Raising a lower bound a few operators at a time: one C–N σ bond and one N–O σ bond of formaldonitrone with its H4–C–N–O dihedral at 55°

Formaldonitrone (CH₃NO, SMILES C=[NH+][O-]), turned about its C–N bond so that the dihedral H4–C–N–O is 55° (from 0°). Bond lengths in Å: C–N 1.29; N–O 1.24. We keep 4 electrons in 4 delocalized RHF/6-31G* orbitals, named by their main parts, and freeze the other 20. Filled in the mean field: 1 = σ(N–O) + σ(C–N), 2 = σ(N–O) − σ(C–N). Empty: 3 = σ*(N–O) − σ*(C–N), 4 = σ*(N–O) + σ*(C–N).

Let a_p and b_p remove an up and a down electron from orbital p, and E_pq = a_p†a_q + b_p†b_q. Then H = Σ h_pq E_pq + ½ Σ (pq|rs) (E_pq E_rs − δ_qr E_ps) is defined by these rounded integrals, with h_pq = h_qp and (pq|rs) = (qp|rs) = (rs|pq). Any others are set to zero. That can drop small repulsion integrals, apart from their mean field, which we add to h. With that and the rounding, this H is only a model of the active space. Energies are in millihartree.
h11 = −3109, h22 = −2752, h33 = −1616, h44 = −1412, h12 = −8, h13 = −266, h14 = 89, h23 = −2, h24 = −238, h34 = −57
(11|11) = 728, (11|22) = 650, (11|33) = 659, (11|44) = 586, (22|22) = 670, (22|33) = 587, (22|44) = 624, (33|33) = 668, (33|44) = 535, (44|44) = 638
(12|12) = 179, (13|13) = 136, (14|14) = 51, (23|23) = 85, (24|24) = 130, (34|34) = 101
(11|12) = 39, (11|13) = 96, (11|14) = −40, (11|23) = −21, (11|24) = 75, (11|34) = 34, (22|12) = −31, (22|13) = 51, (22|14) = −25, (22|23) = 12, (22|24) = 75, (22|34) = 2, (33|12) = 86, (33|13) = 34, (33|14) = −49, (33|23) = −61, (33|24) = 39, (33|34) = 76, (44|12) = −69, (44|13) = 63, (44|14) = −7, (44|23) = 43, (44|24) = 75, (44|34) = −34
(12|13) = −31, (12|14) = −13, (12|23) = −68, (12|24) = −2, (12|34) = 116, (13|14) = 2, (13|23) = 51, (13|24) = 87, (13|34) = −27, (14|23) = 48, (14|24) = −31, (14|34) = −27, (23|24) = 14, (23|34) = −59, (24|34) = 24

E₀ is the lowest energy of this finite-basis H for 4 electrons with total spin 0. ⟨H⟩ is linear in the moments γ_pq = ⟨E_pq⟩ and Γ(pq|rs) = ⟨E_pq E_rs⟩ − δ_qr γ_ps, the spin-free one- and two-electron reduced density matrices (RDMs). As H is real, we can take the state to be real, with γ_pq = γ_qp and Γ(pq|rs) = Γ(rs|pq) = Γ(qp|sr). Minimizing ⟨H⟩ over all values of the moments that meet a chosen set of necessary conditions is a semidefinite program, and gives a lower bound (the variational 2-RDM method, or bootstrap).

Our operators are the excitations E_pq, the triplet excitations M_pq = √6 b_p†a_q, the singlet pairs S_pq = b_q a_p + b_p a_q, the triplet pairs T_pq = √6 a_q a_p, the hole pairs S† and T†, and c_p = √2 a_p and c†. The square roots only clear fractions. Averaging a state over all directions of its spin leaves γ and Γ unchanged, so we always do so, for trial states too. Then γ and Γ determine the averages of our operators' products. Normal ordering gives
⟨E_pq†E_rs⟩ = δ_pr γ_qs + Γ(qp|rs)
⟨M_pq†M_rs⟩ = 3δ_pr γ_qs − Γ(qp|rs) − 2Γ(qs|rp)

The N-representability conditions that we impose are:
- Sum rules, two for the number of electrons and one for the total spin: Σ γ_pp = 4, Σ_r Γ(pq|rr) = 3γ_pq and Σ_r Γ(pr|rq) = 0.
- Box bounds: 0 ≤ γ_pp ≤ 2, 0 ≤ Γ(pp|qq) ≤ 4, and any other γ is within ±1 and Γ within ±2.
- ⟨A†A⟩ ≥ 0 for each single operator A above.
- The square O†O has ⟨O†O⟩ ≥ 0 for every real combination O of the operators in a chosen basis, so that their moment matrix ⟨A†B⟩ is positive semidefinite. It has a block for each type of operator, and the constant 1 counts as type E. Complete blocks give the P (S, T), Q (S†, T†) and G (E, M) conditions.

This H is small enough to diagonalize, so we do that first. To make a trial state, we take the main kets of the exact lowest state, and optimize and round their amplitudes. This trial state, which we don't normalize, gives an upper bound. In its kets, pq creates the singlet pair a_p†b_q† + a_q†b_p†, and pp creates a_p†b_p†.
ψ = 500|11 22⟩ − 24|11 44⟩ − 24|22 33⟩ − 18|11 33⟩ + 11|12 33⟩ + 10|12 34⟩ − 8|22 44⟩ − 6|12 44⟩ − 5|13 24⟩ − 3|11 34⟩ + 3|33 44⟩
Its energy is U ≈ −8110.026, and its correlation energy, counted from its first ket, is 28. The orbitals hold 1.99, 1.99, 0.01 and 0.01 electrons. By the gap we mean U minus the lower bound, and by a gain or loss a rise or fall of the lower bound. We also solve with complete blocks beforehand, and use that bound and E₀ to judge our progress and decide when to stop.

We start with these operators in the basis:
Complete blocks: S, S†, T
The bound is then −8138.57.

At each step we look for single operators or small groups that would rule out the current minimizer, and shortlist them, mainly by cheap estimates that use ψ. We try each candidate by solving again, and keep the one that raises the bound most per operator. Those that we show or work through are picked afterwards: the winner, and a sample that favours large gains and violations. Choices are made before rounding, and ties or very near ties are broken arbitrarily. Gains, losses and computed bounds follow from the rounded gaps, so a very small gain or loss shows as zero. Moments, matrix entries, weights and other diagnostics are each rounded from unrounded values, so they can disagree in the last digits, or show as zero when small. Numbers are computed in floating point unless they are called proved. Proved bounds are rounded outwards, and the windows between them come from the printed numbers, as do percentages. By the minimizer we mean the optimal moments, taken near their analytic centre if they aren't unique.

The dual solution is a certificate: it writes ⟨H⟩ as the bound plus nonnegative terms, such as weighted squares. A term's slack is its value in ψ, so the slacks add up to the gap and show where the bound, or ψ, falls short. In a tight certificate, an operator's square can therefore have a large weight only if the operator nearly annihilates ψ. A certificate's split into squares isn't unique, so squares that we quote in different places can come from different splits. If a square averages to −v at the minimizer, forcing it up to zero should raise the bound by about kv²/2, where k is its stiffness. A new operator often gains more than that, since it allows other squares too. One extra solve gives the stiffness of every square: 1/k = gᵀ(∇²Φ)⁻¹g, where g is the gradient of that average with respect to the independent moments, and Φ = −μ Σ log det is the interior-point solver's barrier, summed over the blocks and scalar inequalities, at the central path's point with μ = gap/200.

Step 1. The gap is 28.54. We try 22 candidates, and show 8.
Terms with most slack, taking at most one from each block: the square of T34 + 0.1 T12 − 0.06 T14 − 0.04 T23 + … with weight 194 has 9; the square of S33 + 0.47 S44 − 0.4 S34 − 0.16 S24 + … with weight 192 has 3.0.
add | lowest eigenvector of the enlarged matrix | eigenvalue −v | eigenvector's square in ψ | k | kv²/2 | gain
E13, E31, E42 | E13 + 0.2 E42 + 0.09 E31 | −0.071 | 0.048 | 5000 | 13 | 18.61
E13, E42 | E13 + 0.2 E42 | −0.055 | 0.050 | 7200 | 11 | 13.59
E24, E31 | E24 + 0.2 E31 | −0.055 | 0.049 | 7200 | 11 | 13.65
E24, E31, E42 | E24 + 0.2 E31 + 0.09 E42 | −0.071 | 0.047 | 5000 | 13 | 18.73
M11, M21 | 0.7 M21 − 0.7 M11 | −0.0029 | 0.015 | 8400 | 0.04 | 0.15
M12, M21 | 0.7 M12 + 0.7 M21 | −0.031 | 0.0043 | 3000 | 1.4 | 1.65
M12, M22 | 0.7 M12 + 0.7 M22 | −0.0031 | 0.019 | 7300 | 0.04 | 0.14
M34, M43 | 0.7 M34 + 0.7 M43 | −0.030 | 0.011 | 2800 | 1.3 | 1.56
We keep E24 and E31. To see why E24 and E31 go together, note that E24|12 34⟩ = −E31|11 22⟩ and E24|13 24⟩ = 2 E31|11 22⟩. In ψ, |12 34⟩, |13 24⟩ and |11 22⟩ have amplitudes 10, −5 and 500, so they cancel in E24 + 0.04 E31. Its square averages to 0.0050 in ψ, against 0.0082 for E24 alone. The new certificate has E31 in the square of E24 + 0.09 E31, with weight 430, and its cross terms with E31 supply 77 of the coefficient 174 of Γ(13|24) in ⟨H⟩.

Step 2. The gap is 14.89. We try 22 candidates.
Slack in each block or other part of the certificate, leaving out any that rounds to zero: single operators 2.6, E 4.2, S 4.0, S† 3.0, T 1.1.
Terms with most slack: the square of E24 + 0.09 E31 with weight 430 has 4.3; the square of S33 − 0.72 S23 + 0.42 S44 − 0.25 S14 + … with weight 175 has 1.5; the square of S22† − 0.8 S12† + 0.42 S11† − 0.18 S24† + … with weight 135 has 1.2.
As a check, we then solve for each operator not yet in block E, with these gains: the constant → 0.01; E11 → 0.02; E12 → 0.00; E13 → 0.72; E14 → 0.10; E21 → 0.02; E22 → 0.01; E23 → 0.17; E32 → 0.16; E33 → 0.01; E34 → 0.00; E41 → 0.28; E42 → 5.08; E43 → 0.02; E44 → 0.02.
The best of these is also the best of our candidates. We keep E42, which moves an electron from σ(N–O) − σ(C–N) to σ*(N–O) + σ*(C–N). Note that E24|11 44⟩ = E42|11 22⟩. These kets have amplitudes −24 and 500 in ψ, so they cancel in E24 + 0.048 E42. Its square averages to 0.0036 in ψ, against 0.0082 for E24 alone. The new certificate has E42 in the square of E24 + 0.07 E31 + 0.06 E42, with weight 570, and its cross terms with E42 supply 64 of the coefficient 130 of Γ(24|24) in ⟨H⟩.

Step 3. The gap is 9.81. We try 22 candidates, and show 7.
Slack by part: single operators 1.9, E 1.2, S 2.0, S† 3.0, T 1.7.
(a) The minimizer has Γ(13|24) = −0.14 (−0.08 in ψ; coefficient 174 in ⟨H⟩, counting every term with this moment) and Γ(13|42) = 0.003 (0.008 in ψ; coefficient 174 in ⟨H⟩). For A = E13, B = E24, C = E31 and D = E42,
⟨A†A⟩ = γ33 + Γ(13|31) = 0.014
⟨A†B⟩ = Γ(13|42) = 0.003, ⟨B†B⟩ = γ44 + Γ(24|42) = 0.016
⟨A†C⟩ = Γ(13|13) = −0.13, ⟨B†C⟩ = Γ(13|24) = −0.14, ⟨C†C⟩ = γ11 + Γ(13|31) = 1.99
⟨A†D⟩ = Γ(13|24) = −0.14, ⟨B†D⟩ = Γ(24|24) = −0.11, ⟨C†D⟩ = Γ(13|42) = 0.00, ⟨D†D⟩ = γ22 + Γ(24|42) = 1.99
So O = A + 0.8B + 0.1C + 0.1D has ⟨O†O⟩ = −0.025, against 0.0034 in ψ.
Adding E13 would give the enlarged matrix the lowest eigenvalue −0.016, whose eigenvector's square has stiffness 5300, which suggests a gain of 0.68. It gains 1.00.
(b) The minimizer has Γ(12|12) = 0.0082 (0.0049 in ψ; coefficient 179 in ⟨H⟩), γ11 = 1.987, γ22 = 1.987, Γ(11|22) = 3.971 and Γ(12|21) = −1.982. For O = M12 + M21,
⟨O†O⟩ = [3γ22 − 2Γ(11|22) − Γ(12|21)] + [3γ11 − 2Γ(11|22) − Γ(12|21)] − 6Γ(12|12) = 0.001 + 0.001 − 0.049 = −0.047, against 0.0086 in ψ.
Adding M12 and M21 would give eigenvalue −0.024 and stiffness 5000, so we expect 1.4. They gain 1.47.
Gains from other candidates: E14 → 0.51; E23 → 0.43; E41 → 0.58; M34 and M43 → 0.53; M34, M43 and M44 → 1.41.
We keep E13, which moves an electron from σ*(N–O) − σ*(C–N) to σ(N–O) + σ(C–N). Note that E13|22 33⟩ = E31|11 22⟩. These kets have amplitudes −24 and 500 in ψ, so they cancel in E13 + 0.048 E31. Its square averages to 0.0042 in ψ, against 0.0088 for E13 alone. The new certificate has E13 in the square of E13 + 0.13 E24 + 0.07 E31 + 0.06 E42, with weight 319, and its cross terms with E13 supply 39 of the coefficient 174 of Γ(13|24) in ⟨H⟩.

Step 4. The gap is 8.81. We try 23 candidates, and show 10.
Terms with most slack: the square of T24 − 0.2 T13 + 0.05 T23 + 0.05 T14 + … with weight 187 has 1.5; the square of S23† − 0.9 S12† − 0.56 S13† + 0.31 S22† + … with weight 130 has 1.5.
(a) The minimizer has Γ(13|32) = 0.000 (0.004 in ψ; coefficient 102 in ⟨H⟩) and Γ(23|32) = −0.013 (−0.008 in ψ; coefficient 85 in ⟨H⟩). For A = E23, B = E13, C = E31 and D = E42,
⟨A†A⟩ = γ33 + Γ(23|32) = 0.0000
⟨A†B⟩ = Γ(13|32) = 0.0003, ⟨B†B⟩ = γ33 + Γ(13|31) = 0.0126
⟨A†C⟩ = Γ(13|23) = −0.051, ⟨B†C⟩ = Γ(13|13) = −0.118, ⟨C†C⟩ = γ11 + Γ(13|31) = 1.99
⟨A†D⟩ = Γ(23|24) = −0.022, ⟨B†D⟩ = Γ(13|24) = −0.107, ⟨C†D⟩ = Γ(13|42) = 0.01, ⟨D†D⟩ = γ22 + Γ(24|42) = 1.99
So O = A + 0.8B + 0.07C + 0.05D has ⟨O†O⟩ = −0.0078, against 0.0065 in ψ.
Adding E23 would give eigenvalue −0.0061 and stiffness 20000, so we expect 0.37. It gains 0.76.
(b) The minimizer has Γ(12|12) = 0.009 (0.005 in ψ; coefficient 179 in ⟨H⟩). For A = M12 and B = M21,
⟨A†A⟩ = 3γ22 − 2Γ(11|22) − Γ(12|21) = 0.006
⟨A†B⟩ = −3Γ(12|12) = −0.026, ⟨B†B⟩ = 3γ11 − 2Γ(11|22) − Γ(12|21) = 0.006
So O = A + B has ⟨O†O⟩ = −0.040, against 0.0086 in ψ.
Adding M12 and M21 would give eigenvalue −0.020 and stiffness 9000, so we expect 1.8. They gain 1.63.
(c) For A = M11 and B = M22,
⟨A†A⟩ = 3γ11 − 3Γ(11|11) = 0.007
⟨A†B⟩ = −Γ(11|22) − 2Γ(12|21) = −0.019, ⟨B†B⟩ = 3γ22 − 3Γ(22|22) = 0.007
So O = A + B has ⟨O†O⟩ = −0.024, against 0.0024 in ψ.
Adding M11 and M22 would give eigenvalue −0.012 and stiffness 47000, so we expect 3.4. They gain 2.85.
Gains from other candidates: E14 → 0.89; E32 → 0.63; E33 → 0.26; E41 → 0.68; M11, M22 and M44 → 2.99; M12, M21 and M43 → 2.07; M33 and M44 → 2.85.
We keep M11 and M22. The sum M11 + M22 is √6 times the spin-lowering operator of σ(N–O) + σ(C–N) and σ(N–O) − σ(C–N) together, whose spins largely cancel: its square averages to 0.0024 in ψ, against 0.012 for M11 alone. The new certificate has M11 in the square of M22 + 0.96 M11, with weight 151.

Step 5. The gap is 5.96. We try 28 candidates, and show 7.
The off-diagonal moments that lower the minimizer's energy most, relative to ψ, are Γ(11|24) = −0.04 (0.00 in ψ; coefficient 150 in ⟨H⟩), Γ(13|22) = −0.04 (0.00 in ψ; coefficient 102 in ⟨H⟩) and Γ(13|24) = −0.104 (−0.080 in ψ; coefficient 174 in ⟨H⟩).
The minimizer has Γ(44|44) = 0.011 (0.006 in ψ) and Γ(24|42) = 0.0025 (−0.0004 in ψ; coefficient 130 in ⟨H⟩). For A = M44 and B = M22,
⟨A†A⟩ = 3γ44 − 3Γ(44|44) = 0.0014
⟨A†B⟩ = −Γ(22|44) − 2Γ(24|42) = −0.0074, ⟨B†B⟩ = 3γ22 − 3Γ(22|22) = 0.008
So O = A + 0.7B has ⟨O†O⟩ = −0.0050, against 0.0094 in ψ.
Adding M44 would give eigenvalue −0.0039 and stiffness 11000, so we expect 0.08. It gains 0.14.
Other candidates:
add | eigenvector | −v | in ψ | k | kv²/2 | gain
E14 | 0.6 E24 − 0.6 E14 + 0.5 E13 + 0.07 E42 + … | −0.0030 | 0.0018 | 35000 | 0.16 | 0.46
E23 | 0.6 E13 + 0.6 E23 + 0.5 E24 + 0.08 E31 + … | −0.0028 | 0.0037 | 27000 | 0.11 | 0.25
E44 | 0.8 E13 + 0.5 E24 − 0.3 E44 + 0.07 E31 + … | −0.0022 | 0.0030 | 100000 | 0.24 | 0.28
M12, M14, M21 | 0.7 M12 + 0.7 M21 − 0.2 M14 − 0.04 M22 + … | −0.016 | 0.0042 | 6400 | 0.82 | 0.82
M12, M21 | 0.7 M21 + 0.7 M12 − 0.04 M22 + 0.03 M11 | −0.015 | 0.0042 | 6700 | 0.75 | 0.66
M33 | 0.9 M33 − 0.3 M22 + 0.3 M11 | −0.0042 | 0.0082 | 13000 | 0.11 | 0.14
We keep E14, which moves an electron from σ*(N–O) + σ*(C–N) to σ(N–O) + σ(C–N). Since E14 takes an electron from the nearly empty σ*(N–O) + σ*(C–N), it nearly annihilates ψ, and its square averages to only 0.0011 there. The new certificate has E14 in the square of E24 + 0.76 E13 − 0.42 E14 + 0.1 E42 + …, with weight 226, and its cross terms with E14 supply −19 of the coefficient −62 of Γ(14|24) in ⟨H⟩.

Step 6. The gap is 5.50. We try 29 candidates, and show 9.
Slack by part: E 0.6, M 0.3, S 1.2, S† 1.1, T 2.3.
Terms with most slack: the square of T24 + 0.32 T14 + 0.28 T23 − 0.27 T13 + … with weight 142 has 1.9; the square of S23 + 0.52 S13 − 0.28 S34 + 0.2 S44 + … with weight 186 has 0.7.
The minimizer has Γ(24|33) = 0.009 (0.000 in ψ; coefficient 78 in ⟨H⟩) and Γ(13|24) = −0.100 (−0.080 in ψ; coefficient 174 in ⟨H⟩). For A = E24, B = E33, C = E42 and D = E31,
⟨A†A⟩ = γ44 + Γ(24|42) = 0.01333
⟨A†B⟩ = Γ(24|33) = 0.0092, ⟨B†B⟩ = γ33 + Γ(33|33) = 0.0249
⟨A†C⟩ = Γ(24|24) = −0.1106, ⟨B†C⟩ = Γ(24|33) = 0.009, ⟨C†C⟩ = γ22 + Γ(24|42) = 1.99
⟨A†D⟩ = Γ(13|24) = −0.1002, ⟨B†D⟩ = γ13 + Γ(13|33) = −0.016, ⟨C†D⟩ = Γ(13|42) = 0.01, ⟨D†D⟩ = γ11 + Γ(13|31) = 1.99
So O = A − 0.3B + 0.06C + 0.05D has ⟨O†O⟩ = −0.00089, against 0.0028 in ψ.
Adding E33 would give eigenvalue −0.0028 and stiffness 58000, so we expect 0.23. It gains 0.21.
Other candidates:
add | eigenvector | −v | in ψ | k | kv²/2 | gain
E11 | 0.7 E24 + 0.6 E13 − 0.3 E14 + 0.015 E11 + … | −0.00088 | 0.0025 | 90000 | 0.03 | 0.09
E12, E23, E32, E41 | 0.7 E14 + 0.5 E23 − 0.4 E12 + 0.2 E13 + … | −0.0083 | 0.0023 | 38000 | 1.3 | 2.57
E21 | 0.8 E24 + 0.5 E13 + 0.2 E21 − 0.2 E14 + … | −0.00053 | 0.0022 | 200000 | 0.03 | 0.09
E34 | 0.8 E14 + 0.6 E34 − 0.1 E24 + … | −0.0036 | 0.0044 | 43000 | 0.28 | 0.17
E41 | 0.8 E14 − 0.6 E24 − 0.2 E13 + 0.04 E41 + … | −0.0023 | 0.0011 | 120000 | 0.32 | 0.42
M12, M14, M21 | 0.7 M12 + 0.7 M21 − 0.2 M14 + 0.08 M11 + … | −0.015 | 0.0040 | 7700 | 0.87 | 0.96
M12, M21 | 0.7 M12 + 0.7 M21 + 0.08 M11 − 0.07 M22 | −0.013 | 0.0039 | 8200 | 0.69 | 0.77
M33 | 0.9 M33 − 0.4 M22 + 0.3 M11 | −0.0037 | 0.0084 | 13000 | 0.09 | 0.11
We keep E12, E23, E32 and E41.

Step 7. The gap is 2.932. We try 26 candidates, and show 9.
Slack by part: E 0.26, M 0.08, S 0.98, S† 1.18, T 0.43.
Terms with most slack: the square of S13† − 0.95 S23† + 0.38 S11† + 0.37 S14† + … with weight 67 has 1.0; the square of S33 − 0.75 S34 − 0.44 S24 − 0.38 S14 + … with weight 72 has 0.6.
(a) The minimizer has Γ(13|13) = −0.126 (−0.096 in ψ; coefficient 136 in ⟨H⟩) and Γ(13|22) = −0.08 (0.00 in ψ; coefficient 102 in ⟨H⟩). For A = E13, B = E31, C = E42 and D = E22,
⟨A†A⟩ = γ33 + Γ(13|31) = 0.01126
⟨A†B⟩ = Γ(13|13) = −0.1262, ⟨B†B⟩ = γ11 + Γ(13|31) = 1.99
⟨A†C⟩ = Γ(13|24) = −0.0648, ⟨B†C⟩ = Γ(13|42) = 0.01, ⟨C†C⟩ = γ22 + Γ(24|42) = 1.99
⟨A†D⟩ = Γ(13|22) = −0.083, ⟨B†D⟩ = Γ(13|22) = −0.08, ⟨C†D⟩ = Γ(22|24) = −0.04, ⟨D†D⟩ = γ22 + Γ(22|22) = 3.98
So O = A + 0.06B + 0.03C + 0.02D has ⟨O†O⟩ = −0.00075, against 0.0031 in ψ.
Adding E22 would give eigenvalue −0.0038 and stiffness 16000, so we expect 0.12. It gains 0.214.
(b) The minimizer has Γ(22|24) = −0.04 (0.00 in ψ; coefficient 150 in ⟨H⟩) and Γ(11|24) = −0.07 (0.00 in ψ; coefficient 150 in ⟨H⟩). For A = M22, B = M11 and C = M24,
⟨A†A⟩ = 3γ22 − 3Γ(22|22) = 0.0028
⟨A†B⟩ = −Γ(11|22) − 2Γ(12|21) = −0.0034, ⟨B†B⟩ = 3γ11 − 3Γ(11|11) = 0.0040
⟨A†C⟩ = 3γ24 − 3Γ(22|24) = 0.0077, ⟨B†C⟩ = −Γ(11|24) − 2Γ(12|41) = 0.003, ⟨C†C⟩ = 3γ44 − 2Γ(22|44) − Γ(24|42) = 0.027
So O = A + 0.7B − 0.3C has ⟨O†O⟩ = −0.0035, against 0.0043 in ψ.
Adding M24 would give eigenvalue −0.0021 and stiffness 34000, so we expect 0.075. It gains 0.091.
Gains from other candidates: the constant → 0.211; E11 → 0.213; E21, E34 and E43 → 0.337; E34 → 0.036; M31 and M42 → 0.104; M32 → 0.017; M42 → 0.062.
We keep E22, which counts the electrons in σ(N–O) − σ(C–N).

Step 8. The gap is 2.718. We try 24 candidates, and show 6.
(a) The minimizer has Γ(12|34) = −0.001 (−0.005 in ψ; coefficient 232 in ⟨H⟩) and Γ(34|43) = −0.005 (0.002 in ψ; coefficient 101 in ⟨H⟩). For A = E12, B = E34, C = E21 and D = E43,
⟨A†A⟩ = γ22 + Γ(12|21) = 0.006
⟨A†B⟩ = Γ(12|43) = −0.0057, ⟨B†B⟩ = γ44 + Γ(34|43) = 0.005
⟨A†C⟩ = Γ(12|12) = 0.0061, ⟨B†C⟩ = Γ(12|34) = −0.0006, ⟨C†C⟩ = γ11 + Γ(12|21) = 0.007
⟨A†D⟩ = Γ(12|34) = −0.0006, ⟨B†D⟩ = Γ(34|34) = 0.0056, ⟨C†D⟩ = Γ(12|43) = −0.0057, ⟨D†D⟩ = γ33 + Γ(34|43) = 0.006
So O = A + B − 0.9C − 0.9D has ⟨O†O⟩ = −0.018, against 0.012 in ψ.
Adding E21, E34 and E43 would give eigenvalue −0.0053 and stiffness 16000, so we expect 0.22. They gain 0.312, and separately they gain 0.024, 0.034 and 0.008.
(b) The minimizer has Γ(34|43) = −0.005 (0.002 in ψ; coefficient 101 in ⟨H⟩). For A = E12 and B = E34,
⟨A†A⟩ = γ22 + Γ(12|21) = 0.00572
⟨A†B⟩ = Γ(12|43) = −0.00573, ⟨B†B⟩ = γ44 + Γ(34|43) = 0.00524
So O = A + B has ⟨O†O⟩ = −0.00050, against 0.0032 in ψ.
Adding E34 would give eigenvalue −0.00084 and stiffness 55000, so we expect 0.019. It gains 0.034.
(c) The minimizer has Γ(22|33) = 0.009 (0.014 in ψ) and Γ(33|33) = 0.0110 (0.0091 in ψ). For A = M33 and B = M22,
⟨A†A⟩ = 3γ33 − 3Γ(33|33) = 0.0004
⟨A†B⟩ = −Γ(22|33) − 2Γ(23|32) = 0.0022, ⟨B†B⟩ = 3γ22 − 3Γ(22|22) = 0.0021
So O = A − 0.7B has ⟨O†O⟩ = −0.0017, against 0.011 in ψ.
Adding M33 would give eigenvalue −0.0012 and stiffness 14000, so we expect 0.010. It gains 0.024.
Gains from other candidates: E21 and E34 → 0.154; E34 and E43 → 0.119; M44 → 0.024.
We keep E21, E34 and E43. Since E21 puts an electron into the nearly full σ(N–O) − σ(C–N), it nearly annihilates ψ, and its square averages to only 0.015 there. The new certificate has E21 in the square of E23 + 0.85 E13 + 0.69 E34 − 0.57 E21 + …, with weight 57, and its cross terms with E21 supply −56 of the coefficient −62 of Γ(12|13) in ⟨H⟩.

Step 9. The gap is 2.406. We try 20 candidates, and show 2.
The minimizer has Γ(14|23) = −0.047 (−0.020 in ψ; coefficient 96 in ⟨H⟩) and Γ(12|43) = −0.006 (−0.010 in ψ; coefficient 232 in ⟨H⟩). For A = M13, B = M24, C = M31 and D = M42,
⟨A†A⟩ = 3γ33 − 2Γ(11|33) − Γ(13|31) = 0.026
⟨A†B⟩ = −2Γ(12|43) − Γ(13|42) = 0.003, ⟨B†B⟩ = 3γ44 − 2Γ(22|44) − Γ(24|42) = 0.026
⟨A†C⟩ = −3Γ(13|13) = 0.35, ⟨B†C⟩ = −Γ(13|24) − 2Γ(14|23) = 0.16, ⟨C†C⟩ = 3γ11 − 2Γ(11|33) − Γ(13|31) = 5.96
⟨A†D⟩ = −Γ(13|24) − 2Γ(14|23) = 0.16, ⟨B†D⟩ = −3Γ(24|24) = 0.36, ⟨C†D⟩ = −2Γ(12|43) − Γ(13|42) = 0.00, ⟨D†D⟩ = 3γ22 − 2Γ(22|44) − Γ(24|42) = 5.96
So O = A + B − 0.1C − 0.1D has ⟨O†O⟩ = −0.029, against 0.018 in ψ.
Adding M13, M24, M31 and M42 would give eigenvalue −0.016 and stiffness 4700, so we expect 0.60. They gain 0.736.
Gains from other candidates: E11, E33 and E44 → 0.044.
We keep M13, M24, M31 and M42. Note that M24|11 44⟩ = −M42|11 22⟩. These kets have amplitudes −24 and 500 in ψ, so they cancel in M24 − 0.048 M42. Its square averages to 0.0035 in ψ, against 0.017 for M24 alone. The new certificate has M42 in the square of M24 + 0.91 M13 − 0.07 M42 − 0.07 M31 + …, with weight 40.

Step 10. The gap is 1.670. We try 22 candidates, and show 6.
Terms with most slack: the square of E34 + 0.96 E12 − 0.64 E21 − 0.61 E43 + … with weight 62 has 0.46; the square of S13† − 0.72 S22† − 0.59 S23† + 0.29 S12† + … with weight 40 has 0.26; the square of T23 + 0.87 T14 − 0.4 T24 + 0.38 T13 + … with weight 130 has 0.24.
Off the diagonal, the energy is lowered most by Γ(11|13) = −0.005 (0.000 in ψ; coefficient 192 in ⟨H⟩), Γ(13|22) = −0.009 (0.000 in ψ; coefficient 102 in ⟨H⟩), Γ(13|24) = −0.085 (−0.080 in ψ; coefficient 174 in ⟨H⟩) and Γ(12|23) = 0.005 (0.000 in ψ; coefficient −136 in ⟨H⟩).
add | eigenvector | −v | in ψ | k | kv²/2 | gain
1, E33, E44 | 0.5 E23 + 0.4 E14 + 0.4 E34 − 0.3 E13 + … | −0.00052 | 0.0013 | 350000 | 0.047 | 0.118
1, E44 | 0.4 E23 + 0.4 E14 − 0.4 E13 − 0.5 + … | −0.00045 | 0.00065 | 460000 | 0.047 | 0.079
E11 | 0.5 E12 + 0.5 E34 − 0.4 E21 + 0.1 E11 + … | −0.00026 | 0.0026 | 1100000 | 0.037 | 0.040
M12, M21, M34 | 0.8 M12 + 0.5 M21 + 0.3 M34 − 0.1 M22 + … | −0.0056 | 0.0034 | 10000 | 0.16 | 0.183
M14 | 0.7 M24 + 0.6 M13 − 0.5 M14 − 0.06 M11 + … | −0.0038 | 0.0017 | 27000 | 0.19 | 0.222
M32 | 0.7 M13 + 0.7 M24 − 0.05 M31 − 0.023 M32 + … | −0.0029 | 0.00056 | 100000 | 0.42 | 0.207
We keep M14, which moves an electron from σ*(N–O) + σ*(C–N) to σ(N–O) + σ(C–N) and flips its spin. The new certificate has M14 in the square of M24 + 0.83 M13 − 0.46 M14 − 0.07 M42 + …, with weight 51, and its cross terms with M14 supply −10 of the coefficient −62 of Γ(14|24) in ⟨H⟩.

Step 11. The gap is 1.448. We try 22 candidates, and show 7.
Slack by part: E 0.79, M 0.16, S 0.16, S† 0.11, T 0.23.
add | eigenvector | −v | in ψ | k | kv²/2 | gain
1, E44 | 0.4 E13 − 0.4 E23 − 0.3 E14 + 0.5 + … | −0.00066 | 0.00066 | 380000 | 0.083 | 0.118
E33, E44 | 0.5 E23 + 0.4 E14 + 0.4 E34 − 0.3 E21 + … | −0.00060 | 0.0015 | 340000 | 0.061 | 0.106
M12, M21 | 0.8 M12 + 0.6 M21 − 0.1 M22 + 0.07 M13 + … | −0.0038 | 0.0035 | 11000 | 0.079 | 0.097
M12, M21, M34 | 0.8 M12 + 0.5 M21 + 0.4 M34 − 0.1 M22 + … | −0.0064 | 0.0036 | 8400 | 0.17 | 0.180
M33, M34, M43 | 0.6 M33 + 0.5 M34 + 0.5 M43 − 0.2 M24 + … | −0.0054 | 0.0035 | 11000 | 0.16 | 0.158
M34, M43 | 0.6 M24 − 0.4 M34 + 0.4 M13 − 0.3 M14 + … | −0.0010 | 0.0042 | 26000 | 0.013 | 0.032
M41 | 0.7 M24 − 0.5 M14 + 0.4 M13 + 0.022 M41 + … | −0.0023 | 0.00026 | 58000 | 0.15 | 0.168
We keep M41, which moves an electron from σ(N–O) + σ(C–N) to σ*(N–O) + σ*(C–N) and flips its spin.

Step 12. The gap is 1.280. We try 16 candidates, and show 7.
add | eigenvector | −v | in ψ | k | kv²/2 | gain
1, E33, E44 | 0.5 E23 + 0.4 E14 − 0.4 E13 − 0.3 + … | −0.00076 | 0.0011 | 220000 | 0.064 | 0.153
1, E44 | 0.4 E13 − 0.4 E23 − 0.3 E14 + 0.5 + … | −0.00062 | 0.00056 | 410000 | 0.079 | 0.110
E11, E33, E44 | 0.5 E23 − 0.4 E13 + 0.4 E14 + 0.3 E44 + … | −0.0012 | 0.0020 | 49000 | 0.035 | 0.153
E33, E44 | 0.6 E23 + 0.4 E14 + 0.3 E34 − 0.3 E21 + … | −0.00060 | 0.0015 | 330000 | 0.059 | 0.103
M23 | 0.7 M24 + 0.4 M13 − 0.4 M23 − 0.3 M14 + … | −0.0027 | 0.00085 | 33000 | 0.12 | 0.153
M23, M32 | 0.7 M23 + 0.7 M14 − 0.2 M24 + 0.2 M13 + … | −0.011 | 0.0007 | 4100 | 0.25 | 0.280
M32 | 0.8 M14 + 0.6 M13 + 0.1 M24 − 0.04 M32 + … | −0.0020 | 0.00075 | 18000 | 0.036 | 0.035
We keep M23, which moves an electron from σ*(N–O) − σ*(C–N) to σ(N–O) − σ(C–N) and flips its spin.

Step 13. The gap is 1.127. We try 16 candidates, and show 7.
Terms with most slack: the square of E34 + 0.96 E12 − 0.48 E21 − 0.47 E43 + … with weight 68 has 0.40; the square of T23 + 0.89 T14 − 0.41 T24 + 0.4 T13 + … with weight 136 has 0.25; the square of S34 + 0.9 S33 − 0.46 S23 − 0.3 S13 + … with weight 80 has 0.08.
The minimizer has Γ(12|34) = −0.0035 (−0.0049 in ψ; coefficient 232 in ⟨H⟩) and Γ(14|14) = −0.045 (−0.032 in ψ; coefficient 51 in ⟨H⟩). For A = M14, B = M23, C = M32 and D = M41,
⟨A†A⟩ = 3γ44 − 2Γ(11|44) − Γ(14|41) = 0.0112
⟨A†B⟩ = −2Γ(12|34) − Γ(14|32) = 0.0063, ⟨B†B⟩ = 3γ33 − 2Γ(22|33) − Γ(23|32) = 0.0183
⟨A†C⟩ = −2Γ(13|24) − Γ(14|23) = 0.192, ⟨B†C⟩ = −3Γ(23|23) = 0.237, ⟨C†C⟩ = 3γ22 − 2Γ(22|33) − Γ(23|32) = 5.95
⟨A†D⟩ = −3Γ(14|14) = 0.134, ⟨B†D⟩ = −2Γ(13|24) − Γ(14|23) = 0.192, ⟨C†D⟩ = −2Γ(12|34) − Γ(14|32) = 0.01, ⟨D†D⟩ = 3γ11 − 2Γ(11|44) − Γ(14|41) = 5.95
So O = A + 0.9B − 0.07C − 0.05D has ⟨O†O⟩ = −0.0060, against 0.0033 in ψ.
Adding M32 would give eigenvalue −0.0065 and stiffness 6000, so we expect 0.13. It gains 0.127.
Gains from other candidates: the constant and E33 → 0.068; the constant and E44 → 0.090; E11, E33 and E44 → 0.133; E33 → 0.039; E33 and E44 → 0.097; M44 → 0.008.
We keep M32, which moves an electron from σ(N–O) − σ(C–N) to σ*(N–O) − σ*(C–N) and flips its spin. Note that M23|11 33⟩ = −M32|11 22⟩. These kets have amplitudes −18 and 500 in ψ, so they cancel in M23 − 0.036 M32. Its square averages to 0.0086 in ψ, against 0.016 for M23 alone. The new certificate has M32 in the square of M23 + 0.76 M14 + 0.71 M13 − 0.07 M32 + …, with weight 23.

Step 14. The gap is 1.000. We try 19 candidates, and show 10.
add | eigenvector | −v | in ψ | k | kv²/2 | gain
1, E33, E44 | 0.7 E23 − 0.4 E12 + 0.3 E14 − 0.3 E34 + … | −0.00054 | 0.00016 | 880000 | 0.13 | 0.202
1, E44 | 0.6 E23 − 0.4 E12 − 0.3 E34 − 0.4 + … | −0.00040 | 0.00034 | 1500000 | 0.12 | 0.131
E11 | 0.7 E13 + 0.5 E12 + 0.5 E34 + 0.07 E11 + … | −0.00010 | 0.0014 | 1900000 | 0.010 | 0.016
E11, E33, E44 | 0.7 E23 − 0.5 E12 + 0.3 E14 − 0.3 E34 + … | −0.00061 | 0.00025 | 550000 | 0.10 | 0.202
E33 | 0.8 E23 + 0.4 E14 − 0.3 E12 − 0.09 E33 + … | −0.00014 | 0.00030 | 3300000 | 0.032 | 0.050
E33, E44 | 0.7 E23 + 0.4 E14 − 0.3 E12 − 0.2 E34 + … | −0.00043 | 0.00017 | 1000000 | 0.092 | 0.136
E44 | 0.8 E23 + 0.5 E14 − 0.2 E12 + 0.08 E44 + … | −0.000084 | 0.00019 | 6000000 | 0.021 | 0.032
M33 | 0.7 M23 + 0.6 M14 + 0.3 M33 + 0.2 M13 + … | −0.00052 | 0.00077 | 94000 | 0.013 | 0.017
M33, M34, M43 | 0.5 M23 + 0.5 M33 + 0.4 M14 + 0.3 M43 + … | −0.0017 | 0.0014 | 21000 | 0.030 | 0.044
M33, M43 | 0.7 M23 + 0.5 M14 + 0.4 M33 + 0.2 M13 + … | −0.00092 | 0.0011 | 52000 | 0.022 | 0.030
We keep E33 and E44. The new certificate has E33 in the square of E23 + 0.64 E13 − 0.52 E12 − 0.15 E33 − 0.1 E21 + …, with weight 263, and its cross terms with E33 supply 49 of the coefficient 172 of Γ(12|33) in ⟨H⟩.

With 25 operators added, the bound is −8110.890 and the gap is 0.864. We stop here, because little is left to gain in this way.

To judge what completing one block would gain, we can add up kv²/2 over the negative eigenvectors that it would have at the last minimizer:
block | lowest eigenvalue | Σ kv²/2 | gain
E | −0.00027 | 0.072 | 0.066
M | −0.0022 | 0.062 | 0.093
T† | 0 | 0 | 0.000
Completing every block, which gives all of P, Q and G, would leave a gap of 0.623. Adding the T1 and T2 conditions as well, ⟨O†O + OO†⟩ ≥ 0 for every cubic O, would leave 0.074.

Every eigenstate is also stationary, with ⟨[H, E_pq]⟩ = 0, which is linear in the same moments.
This is what the most violated of these conditions would have gained at step 4, where the gap was 8.81 and our choice gained 2.85:
condition | value at the minimizer | gain
⟨[H, E12]⟩ = 0 | −5.7 | 0.45
⟨[H, E13]⟩ = 0 | 11 | 0.02
⟨[H, E14]⟩ = 0 | −1.1 | 0.00
⟨[H, E24]⟩ = 0 | 8.8 | 0.01
⟨[H, E34]⟩ = 0 | 3.7 | 0.23
Imposing them for all p and q gains 0.51 at that step, 0.006 with the final basis, and 0.000 with complete blocks.

A cheaper search takes the candidate with the highest score per operator at each step, without trying the others. Let −v be the lowest eigenvalue that the candidate's block would have at the minimizer, and s the average in ψ of that eigenvector's square. To offset the factors √6, we divide the violations in blocks M, T and T† by 3 before comparing them. From the same start, each score picks up to 15 operators, and stops sooner if it finds no candidate that fits. These are its picks, and the gap after each:
By the violation v: E13, E24, E31 and E42 → 8.81; E23 → 8.05; E32 → 6.39; E21 → 6.13; E14 and E41 → 2.985; E22 → 2.769; E12, E34 and E43 → 2.467; M11 and M22 → 2.406.
By the relative violation v/(v + s): M12 and M21 → 26.89; E24 and E31 → 13.87; E42 → 8.34; E13 → 7.18; E14 → 6.06; E32 → 5.52; E23 → 4.22; E41 → 3.19; E44 → 2.929; E11 → 2.761; M34 → 2.658; M43 → 2.476; M44 → 2.359.
By their product v²/(v + s): E13, E24, E31 and E42 → 8.81; E23 and E32 → 6.39; E14 and E41 → 3.22; E22 → 3.00; E21 → 2.769; E12, E34 and E43 → 2.467; M11 and M22 → 2.406.
By the estimate kv²/2, capped at gap × v/(v + s): E13 and E42 → 14.95; E31 → 9.93; E24 → 8.81; M11 and M22 → 5.96; E32 → 5.59; E23 → 4.97; E14 → 4.54; E41 → 3.16; E34 → 2.930; E22 → 2.724; E12, E21 and E43 → 2.406.
The search above left 2.406 after 15 operators.

The sum-of-squares certificate for the conditions that we chose, rounded to rational numbers and verified in exact arithmetic, proves E₀ ≥ −8110.891. These are some of its main squares:
weight | operator | slack
463 | E13 + 0.55 E24 + 0.3 E23 + 0.08 E31 + … | 0.05
313 | E24 − 0.55 E14 − 0.27 E23 + 0.1 E34 + … | 0.04
142 | T23 + 0.74 T14 + 0.65 T13 + … | 0.23
71 | M24 + 0.84 M13 − 0.43 M14 + 0.08 M22 + … | 0.02
59 | S33 + 0.48 S44 + 0.41 S34 + 0.15 S24 + … | 0.03
51 | S22† + 0.94 S11† + 0.22 S13† + 0.21 S24† + … | 0.03

With the trial state, we have proved −8110.891 ≤ E₀ ≤ −8110.026, a window of 0.865, or 3.1% of ψ's correlation energy. Our earlier diagonalization gave E₀ ≈ −8110.100, so the lower bound is off by 0.791 and the upper by 0.074.